H in a trap and in an electric field of 0.0006, m = 2: a lower bound from the local energy, built term by term

An electron moves at distance r from a nucleus of charge 1 fixed at the origin. A harmonic trap of frequency 0.008 is centred on the origin. An electric field of 0.0006 is parallel to z. E is the lowest level with angular momentum 2 about the z axis. In atomic units
  H = −∇²/2 + V, with V = −1/r + 3z/5000 + r²/31250.
A large variational calculation gives E ≈ −0.0520091 (computed). The task is to prove a lower bound without a basis set.

The configurations are |z| ≤ r. The lowest state is unique and has no nodes beyond those that its symmetry forces, so it is χ times a function of r and z, where χ = (x + iy)². As ∇²χ = 0, ∇²(χf) = χΔf, where Δf = ∇²f + 2∇χ·∇f/χ. Then
  |∇r|² = 1, |∇z|² = 1, ∇r·∇z = z/r, Δr = 6/r, Δz = 0.

The local energy of φ = χ exp(−S) is
  W = Hφ/φ = V + ΔS/2 − |∇S|²/2.
For any state ψ of this form, integration by parts gives ⟨ψ|H − W|ψ⟩ = ∫|∇ψ − ψ∇φ/φ|²/2 ≥ 0, so E ≥ inf W (Barta's inequality). Here S must be finite inside the region. It may have cusps, but no kink across a surface, which would add a delta function to W. W is concave in the coefficients of S, so optimizing them is a convex problem with one constraint for each configuration, and only a few constraints are active. Adding a multiple of f to S changes W at the rate Δf/2 − ∇S·∇f. It can raise the best bound by at most its coefficient times the sum of these rates, weighted by the active constraints' Lagrange multipliers. Limits are for ε → 0⁺. Where W diverges, the constraint is that its leading coefficient is not negative, and the rates are those of that coefficient. The rates use the printed coefficients. Multipliers and optimized values are only computed. The multipliers add up to 1, apart from those where W diverges, and negligible ones are left out. “Proved” means that W ≥ the bound, with its denominators cleared, was verified rigorously for all configurations by Bernstein subdivision. Proved bounds are rounded down, and the gaps and their percentages come from the bounds and E as printed.

Start with S = αr + βz, for which
  W = (3α − 1)/r − α²/2 − β²/2 − αβz/r + 3z/5000 + r²/31250.
With β = 0.016 and α = 0.349, E ≥ −0.0543 is proved, which leaves a gap of 0.0023 to the computed E.
At the optimum, the active constraints are:
  (1) r = 13, z = −13 (along −z): multiplier 0.52
  (2) r = 6.3, z = 6.3 (along +z): multiplier 0.48
Constraint (1) lies on r = ℓ, z = −ℓ for some ℓ, where
  W = (3α − 1)/ℓ − (α − β)²/2 − 3ℓ/5000 + ℓ²/31250.

Each new term comes from a scan of simple ones, with constants sized from the variational wave function. Every candidate in turn is added, with all the coefficients roughly optimized, and one is picked by how much of the gap it closes, with a penalty for a long Δf. The other candidates shown are sampled afterwards, favouring those that gain, but leaving out any that beat it or nearly tie. Pairs of the candidates shown are tried too, though some may be skipped. A pair is kept only if it looks clearly better than those tried that include the term picked and have no tiny coefficient. The search also tries dropping a term that it added earlier, or changing any constant in it. These tries are reported only when they are adopted.

Round 1. About 45 candidates are tried for a term γf, including these:
  f = 1/(10 + r + z), Δf = −6/(r(10 + r + z)²) + 4/(10 + r + z)³ + 4z/(r(10 + r + z)³).
  f = r² − z², Δf = 12.
  f = z³/(30 + r)³, Δf = 6z/(30 + r)³ − 36z³/(r(30 + r)⁴) + 12z³/(30 + r)⁵.
  f = ln(30 + r − z), Δf = 6/(r(30 + r − z)) − 2/(30 + r − z)² + 2z/(r(30 + r − z)²).
  f = z², Δf = 2.
With all the coefficients optimized again:
  f | rates at (1), (2) | weighted sum | best γ | bound
  1/(10 + r + z) | −0.0023, 0.00084 | −0.00079 | −0.94 | −0.05379
  r² − z² | 6, 6 | 6 | 0.00064 | −0.05318
  z³/(30 + r)³ | 0.0018, −0.00074 | 0.00058 | 0.74 | −0.05388
  ln(30 + r − z) | −0.0084, 0.016 | 0.0033 | 0.31 | −0.05340
  z² | −7.7, −3.6 | −5.7 | −0.00016 | −0.05335
Keep r² − z², so that S = αr + βz + γ(r² − z²).
With γ = 0.0004, β = 0.015 and α = 0.34, E ≥ −0.05319 is proved, which leaves a gap of 0.0012.
At the optimum, the active constraint is:
  (1) r = 8.7, z = −0.3 (at 92° to +z): multiplier 1

Round 2. About 45 candidates are tried for a term δf, including these:
  f = rz, Δf = 8z/r.
  f = 1/(10 + r − z), Δf = −6/(r(10 + r − z)²) + 4/(10 + r − z)³ − 4z/(r(10 + r − z)³).
  f = ln(30 + r + z), Δf = 6/(r(30 + r + z)) − 2/(30 + r + z)² − 2z/(r(30 + r + z)²).
  f = 1/(30 + r − z), Δf = −6/(r(30 + r − z)²) + 4/(30 + r − z)³ − 4z/(r(30 + r − z)³).
  f = z².
  f = ln(300 + r² − z²), Δf = 12/(300 + r² − z²) − 4r²/(300 + r² − z²)² + 4z²/(300 + r² − z²)².
  f = z²/r, Δf = 2/r − 8z²/r³.
With all the coefficients optimized again:
  f | rate at (1) | best δ | bound
  rz | −0.063 | no gain (meaning under about 1% of what is left to gain)
  1/(10 + r − z) | 0.00030 | 0.11 | −0.05316
  ln(30 + r + z) | −0.00078 | −0.95 | −0.05262
  1/(30 + r − z) | 0.000034 | 2.1 | −0.05313
  z² | 1.0 | 0.00038 | −0.05293
  ln(300 + r² − z²) | −0.0012 | −0.37 | −0.05293
  z²/r | 0.12 | 0.00065 | −0.05313
Some of their pairs, including the one that looked best, as δf + ηg:
  f | g | best δ, η | bound
  rz | z² | 0.00074, 0.00086 | −0.05241
  ln(30 + r + z) | ln(300 + r² − z²) | −0.80, −0.18 | −0.05253
  1/(10 + r − z) | z² | −1.3, 0.0011 | −0.05254
  1/(10 + r − z) | 1/(30 + r − z) | −1.2, 16 | −0.05302
Keep rz and z², so that S = αr + βz + γ(r² − z²) + δrz + ηz².
With η = 0.00087, δ = 0.0007, γ = 0.0009, β = 0.0111 and α = 0.3334, E ≥ −0.05242 is proved, which leaves a gap of 0.00041.
At the optimum, the active constraints are:
  (1) r = 9.9, z = 0.9 (at 85° to +z): multiplier 0.87
  (2) r = 10.7, z = −10.7 (along −z): multiplier 0.13
  (3) r = ε, z = ε (at the origin, along +z): εW → 3α − 1, multiplier 0.017

Round 3. About 40 candidates are tried for a term ζf, including these:
  f = r²/(10 + r), Δf = 14/(10 + r) − 10r/(10 + r)² + 2r²/(10 + r)³.
  f = r²/(30 + r), Δf = 14/(30 + r) − 10r/(30 + r)² + 2r²/(30 + r)³.
  f = z³/(10 + r), Δf = 6z/(10 + r) − 12z³/(r(10 + r)²) + 2z³/(10 + r)³.
  f = ln(3 + r − z), Δf = 6/(r(3 + r − z)) − 2/(3 + r − z)² + 2z/(r(3 + r − z)²).
  f = z³/(30 + r), Δf = 6z/(30 + r) − 12z³/(r(30 + r)²) + 2z³/(30 + r)³.
  f = z³/(30 + r)², Δf = 6z/(30 + r)² − 24z³/(r(30 + r)³) + 6z³/(30 + r)⁴.
One more from the sample is left out, because its weighted sum of rates is unreliable.
With all the coefficients optimized again:
  f | rates at (1), (2), (3) | weighted sum | best ζ | bound
  r²/(10 + r) | −0.025, −0.024, 0 | −0.025 | −0.030 | −0.05208
  r²/(30 + r) | −0.0078, −0.0075, 0 | −0.0078 | −0.062 | −0.05206
  z³/(10 + r) | 0.13, 4.4, 0 | 0.69 | no gain
  ln(3 + r − z) | −0.0064, −0.019, 1 | 0.0090 | 0.019 | −0.05233
  z³/(30 + r) | 0.065, 2.1, 0 | 0.33 | no gain
  z³/(30 + r)² | 0.0016, 0.055, 0 | 0.0085 | no gain
Keep r²/(30 + r), so that S = αr + βz + γ(r² − z²) + δrz + ηz² + ζr²/(30 + r).
With ζ = −0.06, η = 0.00211, δ = 0.000762, γ = 0.002152, β = 0.01028 and α = 0.33516, E ≥ −0.05206 is proved, which leaves a gap of 0.000051.
At the optimum, the active constraints are:
  (1) r = 11.2, z = −2.8 (at 104° to +z): multiplier 0.67
  (2) r = 5.2, z = 1.4 (at 74° to +z): multiplier 0.29
  (3) r = 21, z = 21 (along +z): multiplier 0.04
Constraint (3) lies on r = ℓ, z = ℓ for some ℓ, where
  W = (3α − 1)/ℓ + 6γ + 4δ + η + 3ℓ/5000 + ℓ²/31250 + 7ζ/(30 + ℓ) − 5ζℓ/(30 + ℓ)² + ζℓ²/(30 + ℓ)³ − (α + β + 2δℓ + 2ηℓ + 2ζℓ/(30 + ℓ) − ζℓ²/(30 + ℓ)²)²/2.

Round 4. About 35 candidates are tried for a term κf, including these:
  f = z³/(30 + r)³.
  f = z³/r², Δf = 6z/r² − 18z³/r⁴.
  f = z³/(30 + r)².
  f = ln(10 + r + z), Δf = 6/(r(10 + r + z)) − 2/(10 + r + z)² − 2z/(r(10 + r + z)²).
  f = 1/(30 + r − z).
  f = z/(30 + r)², Δf = 6z/(30 + r)⁴ − 16z/(r(30 + r)³).
One more from the sample is left out, because its weighted sum of rates is unreliable.
With all the coefficients optimized again:
  f | rates at (1), (2), (3) | weighted sum | best κ | bound
  z³/(30 + r)³ | −0.000094, 0.000078, −0.0030 | −0.00016 | −0.039 | −0.052053
  z³/r² | −0.052, 0.11, −0.71 | −0.031 | −0.000057 | −0.052057
  z³/(30 + r)² | −0.0039, 0.0028, −0.17 | −0.0086 | −0.00090 | −0.052051
  ln(10 + r + z) | −0.0028, 0.0029, −0.014 | −0.0016 | −0.0056 | −0.052050
  1/(30 + r − z) | 0.000107, −0.000257, −0.000159 | −0.0000092 | −1.4 | −0.052051
  z/(30 + r)² | 0.000039, −0.00011, −0.000080 | −0.0000090 | −4.3 | −0.052036
Keep z/(30 + r)², so that S = αr + βz + γ(r² − z²) + δrz + ηz² + ζr²/(30 + r) + κz/(30 + r)².
With κ = −4, ζ = −0.064, η = 0.00219, δ = 0.000623, γ = 0.002216, β = 0.01424 and α = 0.3357, E ≥ −0.052037 is proved, which leaves a gap of 0.000028.

In all, S = 0.3357r + 0.01424z + 0.002216(r² − z²) + 0.000623rz + 0.00219z² − 0.064r²/(30 + r) − 4z/(30 + r)²
gives E ≥ −0.052037. The gap is 1.2% of the first one. Optimized, all the terms give −0.052036, and leaving out one that was added earlier would give:
  without r² − z²: −0.05269
  without rz: −0.052202
  without z²: −0.05268
  without r²/(30 + r): −0.05240